Choosing N-representability conditions beyond P, Q and G: 9 electrons in 7 orbitals of the radical [O]CO with its O3–H6 bond stretched to 1.10 Å

The radical CH₃O₂ (SMILES [O]CO, with its heavy atoms numbered from the left), with its O3–H6 bond stretched from 0.97 to 1.10 Å. Its heavy atoms lie in the xy plane. Bond lengths in Å: C–O3 1.40. We keep 9 electrons in 7 localized ROHF/cc-pVDZ orbitals of the doublet, and freeze the other 16. Filled in the mean field: 1 = σ(C–O3), 2 = p(O1), 3 = pz(O3), 4 = σ(O3–H6). Half filled: 5 = pz(O1). Empty: 6 = σ*(O3–H6), 7 = σ*(C–O3).

H = Σ h_pq E_pq + ½ Σ (pq|rs)(E_pq E_rs − δ_qr E_ps), where E_pq = a_p†a_q + b_p†b_q, and a and b annihilate up and down electrons. Our bounds are for this finite model, defined by these rounded integrals, with h_pq = h_qp, (pq|rs) = (qp|rs) = (rs|pq) and all others zero. Repulsion integrals under 8 were replaced by their mean field. All energies are in millihartree.
h11 = −4974, h22 = −3518, h33 = −4380, h44 = −4567, h55 = −3389, h66 = −3393, h77 = −3600, h12 = 22, h14 = −350, h16 = −17, h17 = 494, h24 = −21, h26 = −2, h27 = −78, h46 = −680, h47 = 42, h67 = −21
(11|11) = 838, (11|22) = 295, (11|33) = 643, (11|44) = 546, (11|55) = 290, (11|66) = 475, (11|77) = 694, (22|22) = 760, (22|33) = 235, (22|44) = 241, (22|55) = 667, (22|66) = 230, (22|77) = 343, (33|33) = 759, (33|44) = 618, (33|55) = 232, (33|66) = 534, (33|77) = 542, (44|44) = 777, (44|55) = 230, (44|66) = 667, (44|77) = 468, (55|55) = 719, (55|66) = 219, (55|77) = 334, (66|66) = 652, (66|77) = 413, (77|77) = 658
(13|13) = 58, (14|14) = 33, (16|16) = 22, (17|17) = 174, (25|25) = 35, (27|27) = 26, (34|34) = 49, (36|36) = 23, (37|37) = 24, (46|46) = 180, (47|47) = 20, (67|67) = 15
(11|12) = −17, (11|14) = 36, (11|16) = −9, (11|17) = −92, (11|27) = 53, (11|35) = 10, (11|46) = 147, (11|47) = −30, (11|67) = 15, (22|14) = 14, (22|17) = 46, (22|26) = 26, (22|27) = −83, (22|35) = −23, (33|12) = −23, (33|14) = 28, (33|17) = −164, (33|26) = −9, (33|27) = 41, (33|35) = 20, (33|46) = 173, (33|67) = 23, (44|12) = −17, (44|14) = 42, (44|16) = 26, (44|17) = −131, (44|26) = −15, (44|27) = 32, (44|35) = 16, (44|46) = 89, (55|14) = 10, (55|17) = 47, (55|26) = 23, (55|27) = −68, (55|35) = −26, (55|47) = −8, (66|12) = −14, (66|14) = 19, (66|16) = 19, (66|17) = −112, (66|26) = −14, (66|27) = 25, (66|35) = 13, (66|46) = 15, (66|67) = 12, (77|14) = 18, (77|16) = −11, (77|17) = −17, (77|27) = 42, (77|46) = 120, (77|47) = −22, (77|67) = 15
(12|17) = 22, (12|46) = −10, (13|34) = 25, (13|36) = 10, (13|37) = −30, (14|16) = 21, (14|17) = −15, (14|46) = 16, (14|47) = −20, (14|67) = −16, (16|46) = −11, (16|47) = −14, (16|67) = −16, (17|35) = −9, (17|46) = −69, (17|67) = −10, (27|46) = 15, (34|36) = 27, (34|37) = −10, (46|67) = 11, (47|67) = 14

How cheaply can we bound the energy E of the lowest doublet to within 0.1? The variational 2-RDM (two-electron reduced density matrix) lower bound, or bootstrap, is a semidefinite program. Its unknowns are the one- and two-body moments (expectation values), and it minimizes ⟨H⟩ under conditions that the true state meets. The moments that it finds, the minimizer, need not be those of any state. They can be taken real, and averaged over spin rotations and the changes of orbitals' signs that leave H unchanged. For an open shell, averaging over rotations makes the program smaller but the bound weaker. We start with the sum rules ⟨N⟩ = 9, ⟨E_pq N⟩ = 9⟨E_pq⟩ and ⟨S²⟩ = ¾, and with ⟨O†O⟩ ≥ 0 for every O that removes two electrons (the P condition), adds two (Q) or moves one (G). At each step we try further conditions, going on to larger ones, up to a limit, if none gains much. We shortlist them by their results, and from that list keep the cheapest that meets the target, or else the cheapest that gains at least half as much as the best.

For orbital 1, say, α1 = a1†a1, β1 = b1†b1, α1′ = 1 − α1, n1 = E11, m1 = 2 − n1, q1 = n1 − 1, S1 is its spin, and z1, s1 and d1 project on zero, single and double occupation. A configuration lists the number of electrons in each orbital. The upper bound comes from a trial state, here the lowest doublet eigenvector, at −22340.242. Its main configurations, with their weights rounded down, are 2222100 97.7%, 2220120 1.2%, 0222102 0.59%, 1221111 0.24%, 1221120 0.06%, 2121111 0.02%. Numbers are computed in floating point unless they are called proved. Proved bounds are rounded outwards. Unproved energies and gains can be off by 1 in their last digit, as we round them so that they add up. Working uses the printed numbers, an expectation value given without working uses the unrounded moments, and a 0 may be a small number rounded.

Step 1. P, Q and G give −22342.806, which leaves a gap of 2.564. We show a few of the moments, rounded, in units of 10⁻⁴. We mostly pick ones that differ a lot from the trial state's, or that a test below depends on.
moment | meaning | trial state | minimizer
d7 | σ*(C–O3) doubly occupied | 65 | 81
q5 | excess electrons in pz(O1) | 1 | 74
s5 | pz(O1) singly occupied | 9999 | 9926
m1n6 | holes in σ(C–O3) times electrons in σ*(O3–H6) | 46 | 93
m4n6 | holes in σ(O3–H6) times electrons in σ*(O3–H6) | 529 | 559
S2·S7 | spin correlation of p(O1) and σ*(C–O3) | −2 | −8
E71² | a pair from σ(C–O3) to σ*(C–O3) | −1547 | −1635
Against the trial state, the minimizer changes the terms of H that move no electrons by +3.73. Among the others, it saves most on moving a pair from σ(C–O3) to σ*(C–O3) (−1.53), then a pair from p(O1) to σ*(C–O3) (−0.87), then two electrons from σ(C–O3) and σ(O3–H6) to σ*(O3–H6) and σ*(C–O3) (−0.77).

Erdahl's T1 condition is ⟨O†O + OO†⟩ ≥ 0 for any sum O of products of three annihilators. The three-body terms cancel. T2 is like T1, but for products of a creator followed by two annihilators. The negative eigenvalues of the whole T1 matrix, over spin orbitals, add up to −396 in those units, with most weight on products of the orbitals 147 (29%), 146 (19%), 117 (6%) and 157 (5%). Those of T2 add up to −2246, led by 6†17 (7%), 7†46 (6%), 7†17 (4%) and 6†46 (4%).

To find the numbered tests, we scan thousands of simple inequalities at the minimizer, and pick a few that it breaks, favouring short ones with a large estimated gain.

(1) X = α1′ + β3′ + α4′ − α6 takes integer values, so X(X − 1) ≥ 0.
⟨½X(X − 1)⟩ = ⟨α6 + α1′β3′ + α1′α4′ − α1′α6 + β3′α4′ − β3′α6 − α4′α6⟩ = 154 + 2 + 3 − 20 + 2 − 7 − 147 = −13, which is impossible. The trial state gives 0.2.

(2) The spin of σ*(C–O3) can't pair fully with σ(C–O3), p(O1) and σ*(O3–H6) at once. They have spin j ≤ 3/2, and its product with a spin ½ is at least −(j + 1)/2. So S7·(S1 + S2 + S6) ≥ −(5/4) s7.
⟨(5/4) s7 + S1·S7 + S2·S7 + S6·S7⟩ = (5/4)(18) + (−15) + (−8) + (−8) = −8.5, which is impossible. The trial state gives 9. Mixing in 8.5/17.5 ≈ 49% of the trial state would repair it, so alone it can close at most that much of the gap.

(3) W = S1·S7 − S4·S7 vanishes unless σ*(C–O3) has an unpaired electron. If only orbital 1 has one too, W ≥ −¾, and if only 4 has, W ≥ −¼. If both have, W is 0 in the quartet and ±½√3 in the doublets. So, rounding down, W ≥ −⅞ s7.
⟨⅞ s7 + S1·S7 − S4·S7⟩ = ⅞(18) + (−15) − 10 = −9.25, which is impossible. The trial state gives 3.6. So alone it can close at most 9.25/12.85 ≈ 72% of the gap.

Braces limit O to some orbitals. Three sets in braces give the orbitals for each of O's three factors. Doublet or quartet limits O to that spin. We can ask that a few orbitals have a positive reduced density matrix, with only the electron numbers and spins that the other orbitals can complete. Its higher moments are new unknowns, shared with any other condition on those orbitals.
A condition's cost is its number of Lagrange multipliers: one for an equation or inequality, and r(r + 1)/2 for each spin block with r rows, which makes 3724 for P, Q and G. Its least eigenvalue is that of its matrix at the current minimizer, in the moments' units, with a row for each distinct product of operators. Its gain is the rise in the bound when we add it and solve again. A density matrix has a row for each allowed state. Higher moments are chosen to make the least eigenvalue as large as possible, even where kept conditions share them.
To search for good orbitals for a type of condition, we estimate the gains of many choices, solve with up to three of the most promising, and list the best. Other candidates may just take the orbitals of a numbered test. In all we solve with 18 conditions, and list 9.
condition | cost | least eigenvalue | gain
(1) alone | 1 | – | 0.239
(2) alone | 1 | – | 0.042
(3) alone | 1 | – | 0.071
T2 on {1,7} | 39 | −1.2 | 0.017
density matrix of {1,4,7} | 104 | −0.99 | 0.191
T1 on {1,2}{1,4}{6,7} | 126 | −17 | 0.376
quartet T1 on {1,2,3,4,6,7} | 210 | −14 | 0.267
T1 on {1,4,6,7} | 220 | −19 | 0.384
doublet T2 on {6,7}†{6,7}{1,2,4} | 300 | −23 | 0.684
We keep T1 on {1,2}{1,4}{6,7}, and the gap falls to 2.188.

Step 2.
moment | meaning | trial state | minimizer
d7 | σ*(C–O3) doubly occupied | 65 | 78
q5 | excess electrons in pz(O1) | 1 | 75
s5 | pz(O1) singly occupied | 9999 | 9925
z3 | pz(O3) empty | 4 | 12
E71² | a pair from σ(C–O3) to σ*(C–O3) | −1547 | −1604

The negative eigenvalues of T1 add up to −324, led by 456 (13%), 267 (12%), 266 (12%) and 157 (7%). Those of T2 add up to −2368, led by 4†26 (5%), 1†26 (4%), 6†46 (3%) and 2†14 (3%).

(4) The spin of pz(O3) can't pair fully with pz(O1) and σ*(O3–H6) at once. They have spin j ≤ 1. So S3·(S5 + S6) ≥ −s3.
⟨s3 + S3·S5 + S3·S6⟩ = 2 + (−12) + (−1) = −11, which is impossible. The trial state gives 1.

(5) The spin of σ(O3–H6) can couple to σ*(C–O3) only while that holds one electron, and S4·S7 is −¾ in a singlet and ¼ in a triplet. So S4·S7 ≤ ¼ s7.
⟨¼ s7 − S4·S7⟩ = ¼(19) − 8 = −3.25, which is impossible. The trial state gives 1.7. So alone it can close at most 3.25/4.95 ≈ 66% of the gap.

(6) This tests the amplitude for moving two electrons from σ(C–O3) and σ*(O3–H6) to σ(O3–H6) and σ*(C–O3) with the T2 operators u = b7†a1a7, v = b7†a2a7 and w = b6†a4a7, writing (u,v) for ⟨u†v + vu†⟩.
(u,u) = ⟨α1α7β7′ + α1′α7′β7⟩ = ⟨α7 − α1′α7 + α1′β7 − α7β7⟩ = 88 − 80 + 70 − 78 = 0
(v,v) = ⟨α2α7β7′ + α2′α7′β7⟩ = ⟨α7 − α2′α7 + α2′β7 − α7β7⟩ = 88 − 22 + 18 − 78 = 6
(w,w) = ⟨α4β6′α7 + α4′β6α7′⟩ = ⟨α7 + α4′β6 − α4′α7 − β6α7⟩ = 88 + 133 − 11 − 22 = 188
(u,v) = ⟨a2†a1α7 − a2†a1β7⟩ = 6 − 0 = 6
(u,w) = ⟨−a4†b7†b6a1⟩ = −29
(v,w) = ⟨−a4†b7†b6a2⟩ = 1
For O = 7u − 3v + w, (O,O) = 49(0) + 9(6) + 188 − 42(6) + 14(−29) − 6(1) = −422, which is impossible. The trial state gives 42.

T2′ extends T2 by letting each of its two squares add its own single annihilators, on any of the same orbitals, to O.
We solve with 27 conditions, and list 12. From a long list like this one we also drop some at random, but never the best of all.
condition | cost | least eigenvalue | gain
(5) alone | 1 | – | 0.022
(6) alone | 1 | – | 0.196
(4) alone | 1 | – | 0.010
quartet T1 on {1,2,4,6,7} | 55 | −3.7 | 0.014
(4) for every choice of orbitals | 105 | – | 0.018
T1 on {1,2,3,7} | 220 | −8.8 | 0.238
doublet T2 on {6,7}†{6,7}{1,2,4} | 300 | −11 | 0.341
T1 on {1,6,7}{1,6,7}{2,4,6,7} | 379 | −8.0 | 0.137
T2′ on {1,2,7} | 606 | −18 | 0.157
quartet T1 | 630 | −6.7 | 0.027
T1 on {1,2,4,6,7} | 875 | −20 | 0.443
T2 on {1,2,4,6,7}†{1,4}{6,7} | 1030 | −12 | 0.678
We keep doublet T2 on {6,7}†{6,7}{1,2,4}, and the gap falls to 1.847.

Step 3.
moment | meaning | trial state | minimizer
d7 | σ*(C–O3) doubly occupied | 65 | 73
q5 | excess electrons in pz(O1) | 1 | 60
s5 | pz(O1) singly occupied | 9999 | 9940
m1n7 | holes in σ(C–O3) times electrons in σ*(C–O3) | 271 | 291
E72² | a pair from p(O1) to σ*(C–O3) | −219 | −470

The negative eigenvalues of T1 add up to −251, led by 456 (19%), 167 (10%), 267 (10%) and 266 (8%). Those of T2 add up to −1864, led by 4†26 (4%), 4†45 (4%), 7†17 (3%) and 5†46 (3%).

(7) This tests the amplitude for moving an electron from σ(C–O3) to p(O1) with the T2 operators u = b7†a1a7, v = b2†a1a7, w = b6†a1a6 and x = b7†a2a7.
(u,u) = ⟨α1α7β7′ + α1′α7′β7⟩ = ⟨α7 − α1′α7 + α1′β7 − α7β7⟩ = 87 − 78 + 67 − 73 = 3
(v,v) = ⟨α1β2′α7 + α1′β2α7′⟩ = ⟨α1′ − α1′β2′ − α1′α7 + β2′α7⟩ = 83 − 15 − 78 + 16 = 6
(w,w) = ⟨α1α6β6′ + α1′α6′β6⟩ = ⟨α6 − α1′α6 + α1′β6 − α6β6⟩ = 157 − 18 + 22 − 140 = 21
(x,x) = ⟨α2α7β7′ + α2′α7′β7⟩ = ⟨α7 − α2′α7 + α2′β7 − α7β7⟩ = 87 − 21 + 16 − 73 = 9
(u,v) = ⟨b7†b2α1′ − b7†b2α7⟩ = 5 − (−1) = 6
(u,w) = ⟨−a6†b7†b6a7⟩ = −6
(u,x) = ⟨a2†a1α7 − a2†a1β7⟩ = 7 − (−1) = 8
(v,w) = ⟨−a7†b6†b2a6⟩ = 0
(v,x) = ⟨−a1†b7†b2a2⟩ = 1
(w,x) = 0
For O = 3u − v + w − x, (O,O) = 9(3) + 6 + 21 + 9 − 6(6) + 6(−6) − 6(8) − 2(0) + 2(1) − 2(0) = −55, which is impossible. The trial state gives 10.5.

(8) This tests the amplitude for moving a pair from σ(C–O3) to pz(O3) with the T1 operators u = a1b1a7, v = a2b2a7 and w = a3b3a7.
(u,u) = ⟨α1β1α7 + α1′β1′α7′⟩ = ⟨α7 + α1′β1′ − α1′α7 − β1′α7⟩ = 87 + 65 − 78 − 67 = 7
(v,v) = ⟨α2β2α7 + α2′β2′α7′⟩ = ⟨α7 + α2′β2′ − α2′α7 − β2′α7⟩ = 87 + 6 − 21 − 16 = 56
(w,w) = ⟨α3β3α7 + α3′β3′α7′⟩ = ⟨α7 + α3′β3′ − α3′α7 − β3′α7⟩ = 87 + 9 − 6 − 6 = 84
(u,v) = ⟨a2†b2†b1a1⟩ = 18
(u,w) = ⟨a3†b3†b1a1⟩ = 19
(v,w) = ⟨a3†b3†b2a2⟩ = 3
For O = 4u − v − w, (O,O) = 16(7) + 56 + 84 − 8(18) − 8(19) + 2(3) = −38, which is impossible. The trial state gives 97.

We solve with 17 conditions, and list 9.
condition | cost | least eigenvalue | gain
(8) with any coefficients | 6 | −2.5 | 0.023
T2 on {3,5} | 39 | −4.3 | 0.005
T1 on {1,2,3,7} | 220 | −6.9 | 0.175
T2 on {2,6,7}†{1,2}{6,7} | 378 | −6.4 | 0.133
quartet T1 | 630 | −5.0 | 0.022
T1 on {1,2,4,6,7} | 875 | −12 | 0.370
doublet T2 on {1,2,7}†{4,6}{1,2,6,7} | 1035 | −11 | 0.194
quartet T2 on {1,2,4,6,7} | 1275 | −15 | 0.842
density matrices of {1,2,4,7} and {1,4,6,7} | 1694 | −0.45 | 1.073
We keep quartet T2 on {1,2,4,6,7}, and the gap falls to 1.005.

Step 4. The unit is now 10⁻⁵.
moment | meaning | trial state | minimizer
m4n6 | holes in σ(O3–H6) times electrons in σ*(O3–H6) | 5291 | 5441
S4·S5 | spin correlation of σ(O3–H6) and pz(O1) | 0 | −219
S5·S6 | spin correlation of pz(O1) and σ*(O3–H6) | 0 | −216
E43² | a pair from pz(O3) to σ(O3–H6) | 363 | 503
E72² | a pair from p(O1) to σ*(C–O3) | −2188 | −4293
Against the trial state, the minimizer changes the terms of H that move no electrons by +1.82. Among the others, it saves most on moving a pair from p(O1) to σ*(C–O3) (−0.55), then two electrons from σ(C–O3) and σ(O3–H6) to σ*(O3–H6) and σ*(C–O3) (−0.52), then two electrons from p(O1) and σ(O3–H6) to σ*(O3–H6) and σ*(C–O3) (−0.28).

The negative eigenvalues of T1 add up to −1486, led by 456 (32%), 157 (29%), 117 (6%) and 177 (5%). Those of T2 add up to −8829, led by 5†17 (7%), 5†46 (6%), 1†15 (5%) and 7†57 (3%).

(9) This tests the amplitude for moving a pair from pz(O3) to σ(O3–H6) with the T1 operators u = a4b4a6, v = a3b3a6 and w = a1b1a6.
(u,u) = ⟨α4β4α6 + α4′β4′α6′⟩ = ⟨α6 + α4′β4′ − α4′α6 − β4′α6⟩ = 1522 + 1233 − 1423 − 1297 = 35
(v,v) = ⟨α3β3α6 + α3′β3′α6′⟩ = ⟨α6 + α3′β3′ − α3′α6 − β3′α6⟩ = 1522 + 78 − 59 − 59 = 1482
(w,w) = ⟨α1β1α6 + α1′β1′α6′⟩ = ⟨α6 + α1′β1′ − α1′α6 − β1′α6⟩ = 1522 + 628 − 128 − 181 = 1841
(u,v) = ⟨a4†b4†b3a3⟩ = 252
(u,w) = ⟨a4†b4†b1a1⟩ = 161
(v,w) = ⟨a3†b3†b1a1⟩ = 152
For O = 13u − 2v − w, (O,O) = 169(35) + 4(1482) + 1841 − 52(252) − 26(161) + 4(152) = −2998, which is impossible. The trial state gives 1222. So alone it can close at most 2998/4220 ≈ 71% of the gap.

The stability condition is ⟨[O†, [H, O]]⟩ ≥ 0 for every combination O of the E_pq, which keeps N and S and so can't lower the energy.
We solve with 11 conditions, and list 6.
condition | cost | least eigenvalue | gain
(9) alone | 1 | – | 0.021
T2 on {3,4,5} | 423 | −16 | 0.004
T1 on {1,2,3,4,7} | 875 | −48 | 0.161
stability condition | 1225 | – | 0.000
density matrices of {1,2,4,7} and {1,4,6,7} | 1694 | −1.5 | 0.268
T1 on {1,4,6,7}{1,2,3,6,7}{2,3,4,6,7} | 2556 | −58 | 0.305
We keep T1 on {1,2,3,4,7}, and the gap falls to 0.844.

Step 5.
moment | meaning | trial state | minimizer
m2q5 | holes in p(O1) times excess electrons in pz(O1) | 1 | 206
m4n6 | holes in σ(O3–H6) times electrons in σ*(O3–H6) | 5291 | 5417
S1·S5 | spin correlation of σ(C–O3) and pz(O1) | 0 | 244
S5·S7 | spin correlation of pz(O1) and σ*(C–O3) | 0 | −250
E71E64 | electrons from σ(C–O3) to σ*(C–O3) and from σ(O3–H6) to σ*(O3–H6) | 9335 | 9675

The negative eigenvalues of T1 add up to −1553, led by 157 (31%), 456 (28%), 457 (7%) and 156 (6%). Those of T2 add up to −9782, led by 7†57 (8%), 6†56 (7%), 5†17 (6%) and 5†46 (6%).

(10) This tests the amplitude for moving a pair from pz(O3) to σ(O3–H6) with the T1 operators u = a4b4a6, v = b1a4a6 and w = a3b3a6.
(u,u) = ⟨α4β4α6 + α4′β4′α6′⟩ = ⟨α6 + α4′β4′ − α4′α6 − β4′α6⟩ = 1519 + 1231 − 1418 − 1290 = 42
(v,v) = ⟨β1α4α6 + β1′α4′α6′⟩ = ⟨α6 + β1′α4′ − β1′α6 − α4′α6⟩ = 1519 + 149 − 171 − 1418 = 79
(w,w) = ⟨α3β3α6 + α3′β3′α6′⟩ = ⟨α6 + α3′β3′ − α3′α6 − β3′α6⟩ = 1519 + 79 − 63 − 63 = 1472
(u,v) = ⟨b4†b1α4′ − b4†b1α6⟩ = 198 − 219 = −21
(u,w) = ⟨a4†b4†b3a3⟩ = 260
(v,w) = ⟨−a4†b1†b3a3⟩ = 46
For O = 6u + 2v − w, (O,O) = 36(42) + 4(79) + 1472 + 24(−21) − 12(260) − 4(46) = −508, which is impossible. The trial state gives 606.

(11) X = α5 + β5 + α7 − α2′ − β2′ − 1 takes integer values, so X(X − 1) ≥ 0.
⟨½X(X − 1)⟩ = ⟨1 + 2 α2′ + 2 β2′ − α5 − β5 − α7 + α2′β2′ − α2′α5 − β2′α5 − α2′β5 − β2′β5 − α2′α7 − β2′α7 + α5β5 + α5α7 + β5α7⟩ = 100000 + 2(113) + 2(113) − 50091 − 50091 − 852 + 38 − 107 − 109 − 109 − 107 − 84 − 62 + 181 + 375 + 542 = −24, which is impossible. The trial state gives 31.

We solve with 21 conditions, and list 12.
condition | cost | least eigenvalue | gain
(10) with any coefficients | 6 | −14 | 0.009
T1 on {6}{3,4}{1,3,4} | 42 | −16 | 0.011
(11) for every choice of orbitals | 105 | – | 0.011
quartet T1 | 630 | −75 | 0.000
density matrix of {1,2,5,7} | 847 | −5.6 | 0.222
T1 on {1,3,4,6,7} | 875 | −38 | 0.072
density matrices of {1,2,4,5} and {1,2,5,7} | 1694 | −6.3 | 0.229
T2 on {1,4,6,7} | 2380 | −14 | 0.010
T1 on {1,2,3,4,6,7} | 2695 | −39 | 0.157
T2 on {1,2,3,4,6,7}†{1,4,6}{3,6,7} | 6429 | −20 | 0.021
all of T1 | 6958 | −256 | 0.175
T2′ on {1,2,3,4,5,6,7}†{1,4,7}{1,3,4,6,7} | 15057 | −317 | 0.252
We keep the density matrix of {1,2,5,7}, and the gap falls to 0.622.

Step 6. The unit is now 10⁻⁴.
moment | meaning | trial state | minimizer
s5 | pz(O1) singly occupied | 9999 | 9984
S4·S5 | spin correlation of σ(O3–H6) and pz(O1) | 0 | −15
S5·S6 | spin correlation of pz(O1) and σ*(O3–H6) | 0 | 11
E63² | a pair from pz(O3) to σ*(O3–H6) | −308 | −409
E71E64 | electrons from σ(C–O3) to σ*(C–O3) and from σ(O3–H6) to σ*(O3–H6) | 934 | 963

The negative eigenvalues of T1 add up to −128, led by 456 (32%), 157 (23%), 457 (7%) and 156 (6%). Those of T2 add up to −721, led by 5†46 (7%), 6†56 (7%), 5†17 (5%) and 7†57 (5%).

condition | cost | least eigenvalue | gain
all of T1 | 6958 | −23 | 0.165
T2′ on {1,2,3,4,5,6,7}†{1,4,7}{1,3,4,6,7} | 15057 | −28 | 0.205
doublet T2 on {1,2,3,4,6,7} | 23436 | −6.7 | 0.309
T2 on {1,2,3,4,6,7} | 27531 | −6.7 | 0.310
We keep all of T1, and the gap falls to 0.457.

Step 7.
moment | meaning | trial state | minimizer
m2 | holes in p(O1) | 6 | 19
q5 | excess electrons in pz(O1) | 1 | 15
s5 | pz(O1) singly occupied | 9999 | 9985
E71E64 | electrons from σ(C–O3) to σ*(C–O3) and from σ(O3–H6) to σ*(O3–H6) | 934 | 963
E72E64 | electrons from p(O1) to σ*(C–O3) and from σ(O3–H6) to σ*(O3–H6) | −333 | −391
Against the trial state, the minimizer changes the terms of H that move no electrons by +1.15. Among the others, it saves most on moving two electrons from σ(C–O3) and σ(O3–H6) to σ*(O3–H6) and σ*(C–O3) (−0.42), then two electrons from p(O1) and σ(O3–H6) to σ*(O3–H6) and σ*(C–O3) (−0.17), then a pair from σ(O3–H6) to σ*(O3–H6) (−0.17).

The whole T1 matrix has hardly any negative part. The negative eigenvalues of T2 add up to −180, led by 7†17 (3%), 4†46 (3%), 5†46 (3%) and 6†46 (3%).

condition | cost | least eigenvalue | gain
quartet T1 | 630 | 0 | 0.000
T2 on {1,2,3,4,6,7} | 27531 | −4.2 | 0.161
doublet T2 on {1,2,3,4,5,6,7}†{1,2,3,6,7}{1,2,3,4,6,7} | 30135 | −5.8 | 0.198
We keep T2 on {1,2,3,4,6,7}, and the gap falls to 0.296.

Step 8.
moment | meaning | trial state | minimizer
q5 | excess electrons in pz(O1) | 1 | 12
s5 | pz(O1) singly occupied | 9999 | 9988
z3 | pz(O3) empty | 4 | 5
S3·S5 | spin correlation of pz(O3) and pz(O1) | 0 | −5
E71E64 | electrons from σ(C–O3) to σ*(C–O3) and from σ(O3–H6) to σ*(O3–H6) | 934 | 950

The whole T1 matrix has hardly any negative part. The negative eigenvalues of T2 add up to −70, led by 3†35 (17%), 3†37 (5%), 3†46 (5%) and 3†13 (4%).

(12) The spin of pz(O1) can couple to pz(O3) only while that holds one electron. So S3·S5 ≥ −¾ s3.
⟨¾ s3 + S3·S5⟩ = ¾(2) + (−5) = −3.5, which is impossible. The trial state gives 0.7. So alone it can close at most 3.5/4.2 ≈ 83% of the gap.

condition | cost | least eigenvalue | gain
(12) alone | 1 | – | 0.006
density matrix of {3,5} | 15 | −0.69 | 0.008
quartet T1 | 630 | 0 | 0.000
stability condition | 1225 | – | 0.000
doublet T2 on {1,2,3,4,5,6}†{3,5}{1,5,7} | 2211 | −1.1 | 0.014
doublet T2 on {1,2,3,4,5,6,7}†{1,2,3,6,7}{1,2,3,4,6,7} | 30135 | −1.7 | 0.046
We keep doublet T2 on {1,2,3,4,5,6,7}†{1,2,3,6,7}{1,2,3,4,6,7}, and the gap falls to 0.250.

We stop here, at our limit of eight steps.

These eight additions cost 68047, and fall short of the target. Leaving out each addition in turn would lose 0.000, 0.000, 0.000, 0.000, 0.171, 0.008, 0.009 and 0.046. For comparison, P, Q and G would leave 1.129 with all of T1 at a cost of 6958, or 0.036 with all of T2′ at a cost of 74781.

For the member of the multiplet with Sz = S, which S₊ annihilates, instead of the average over rotations, P, Q and G alone would cost 10675 and leave an energy gap of 2.014.

For the conditions that we kept, the Lagrange multipliers write H as a constant plus terms with nonnegative expectation values (a sum-of-squares certificate, too long to print). Rounding them and the trial state, checking in exact arithmetic and rounding the result outwards proves −22340.492 ≤ E ≤ −22340.241.
Evaluating the certificate in the trial state shows where the remaining gap is, rounded so as to add up: 0.003 in P, 0.037 in Q, 0.108 in G, 0.026 in the density matrix of {1,2,5,7}, 0.010 in all of T1, 0.029 in T2 on {1,2,3,4,6,7} and 0.037 in doublet T2 on {1,2,3,4,5,6,7}†{1,2,3,6,7}{1,2,3,4,6,7}. The other conditions have under 0.001 each.